A one-dimensional complex A₂B with contact forces

The real line holds two bosons A of mass 3 and charge −1 and one particle B of mass 2 and charge 3. H = Σpᵢ²/2mᵢ + Σgᵢⱼδ(xᵢ − xⱼ) over three pairs (ħ = 1), with the charges' products g(AA) = 1 and g(AB) = −3. Is A₂B stable, and where is the bottom E of its spectrum?

Decimal bounds, including those on the margin of stability, are rounded outwards (lower ones down, upper ones up). Percentages come from the printed bounds.

A pair of reduced mass μ has the cusp exp(−κ|x|), with κ = −μg: κ(AA) = −1 × 3/2 = −3/2 and κ(AB) = 3 × 6/5 = 18/5. So AB is bound at −½ × 18/5 × 3 = −27/5.

Hall–Post: the internal kinetic energy is the sum of the pairs' relative ones with weights (mᵢ + mⱼ)/8, and each weight divides that pair's energy. Dropping the AA repulsion leaves E ≥ −2 × (27/5)/(5/8) = −432/25 = −17.2800.

Barta: E is at least the least Hψ/ψ of any positive ψ. The product ψ of the three cusps cancels every δ, and decays in each gap at the rate a = Σκ of the pairs spanning it. With vᵢ = −∂ᵢ ln ψ/mᵢ, the two orderings up to reflection have
ordering | a | v | Hψ/ψ = −Σ½mv² | probability
AAB | 21/10, 36/5 | −7/10, −17/10, 18/5 | −147/200 − 867/200 − 324/25 = −1803/100 | 7/19
ABA | 21/10, 21/10 | −7/10, 0, 7/10 | −147/200 − 147/200 = −147/100 | 12/19
The least value, in AAB, proves E ≥ −1803/100 = −18.0300. The probabilities go as 1/Πa, halved for ABA with no separate mirror image, and averaging gives E ≤ −2877/380 ≤ −7.5710.

The v need not be a gradient. Squaring ∂ᵢ + mᵢvᵢ proves E ≥ −max Σ½mv² whenever the separation speeds of two neighbours, before and after their exchange, add up to at least −2g: −2 for AA and 6 for AB. The optimum rounds to this, with v reversed and negated in mirror images.
ordering | v | Σ½mv²
AAB | −0.4, −1.4, 2.72 | 10.5784
ABA | −1.88, 0, 1.88 | 10.6032
In AAB, for instance, AA has 2 × (−1) = −2 and AB has 4.12 + 1.88 = 6 with ABA. Hence E ≥ −10.6032.

For an upper bound, let the rate in a gap depend freely on the two groups that it separates: a = 3.6 for A–AB and 6.4 for B–A₂.
ordering | probability | v | Σ½mv² | contacts Σga
AAB | 0.5294 | −1.2, −14/15, 3.2 | 13.71 | 3.6 − 19.2 = −15.6
ABA | 0.4706 | −1.2, 0, 1.2 | 4.320 | −10.8 − 10.8 = −21.6
The unrounded entries give E ≤ −9.1341, and sums of 3, 8 and 24 such functions, with identical particles told apart and then symmetrized, give −9.4407, −9.5165 and −9.5272 (0.77 s).

Against E ≤ −9.5272, relative gaps are 81% for Hall–Post, 89% for Barta and 11% for the unrounded v, whose bound is −10.5864 (6 ms). Dropping the AA repulsion lowers that to −12.000. Uncertified, the optimum's multipliers (and the trial state) give probability 0.675 (0.571) to AAB and 0.325 (0.429) to ABA, while ⟨δ⟩ is 0.82 (1.64) for AA and 3.67 (3.45) for AB.

Thresholds are −27/5 for A + AB and 0 for B + A₂. So A₂B is stable, by at least 4.1272 and at most 5.1864, against A + AB.